Exactly solvable pieces for the spin-1/2 Heisenberg model on the honeycomb lattice

Spins 1/2 sit on the infinite honeycomb lattice. Its 2D cell has two sites (A1, A2), and A2(−1,0) is A2 shifted by (−1,0) cells. Each cell's three bonds are equivalent, with J = 1: A1–A2, A1–A2(−1,0), A1–A2(0,−1).
H = Σ J Sᵢ·Sⱼ counts each bond once, with ħ = 1. Bound the ground-state energy per site, e.

Decimal bounds are rounded outwards (lower ones down, upper ones up). Gaps and percentages come from the printed numbers.

Let c be the mean of ⟨S·S⟩ over the bonds. There are 3/2 bonds per site, so e = (3/2)c. An operator inequality on a small piece, averaged over its symmetry copies, constrains c in any state. Minimizing e under such constraints gives a lower bound. A piece's sites are numbered as listed, and a sum of spins shares its letter with its quantum number.

Single bonds allow −3/4 ≤ c ≤ 1/4, so e ≥ −9/8, with the optimum c = −3/4.

Stars.
(a) On the three-arm star {A1, A2, A2(−1,0), A2(0,−1)}, K = S₂+S₃+S₄ and T = S₁+K give S₁·K = (1/2)T(T+1) − (1/2)K(K+1) − 3/8, with minimum −5/4 at (K, T) = (3/2, 1) (next −3/4 at (1/2, 0), then 1/4 at (1/2, 1)). Its three bonds give 3c ≥ −5/4, which the last optimum's −9/4 violates.
By (a), e = (1/2)(3c) ≥ −5/8, now at c = −5/12.

Trial states give upper bounds.
Put A2 down and A1 up in every cell. Then 3 of 3 bonds are antiparallel, so c = −1/4 and e ≤ −3/8 = −0.375.
On each antiparallel bond, with i up and j down, now apply exp(−2iθ SˣᵢSʸⱼ), and write s = sin θ, u = cos θ. These gates commute, and a partner of spin S shortens a site's mean spin by u^(2S). Summing 2S over a site's partners gives m = 3. With g = uᵐ⁻¹, a gated bond's ⟨S·S⟩ is multiplied by gᵢgⱼ + s(gᵢ + gⱼ):
  c = −(1/4)u⁴ − (1/2)su²
At s = 0.36, c ≈ −0.3461 and e ≤ −0.5191.
Or isolate the bond {A1, A2}, repeated in every cell. Rotation-averaged ground states make all other bonds vanish. So e ≤ (−3/4)/2 = −3/8 = −0.375.

Each row keeps the pieces above it, except in the last column. Gaps run from the exact fractions above to the −0.5191 of the gated state, relative to its magnitude.
pieces added | inequalities kept for these pieces (the strongest for each left side) | e ≥ | gap | e ≥ from these and single bonds
single bonds | 2 | −1.1250 | 117% | −1.1250
stars | 1 | −0.6250 | 20% | −0.6250

So −0.6250 ≤ e ≤ −0.5191.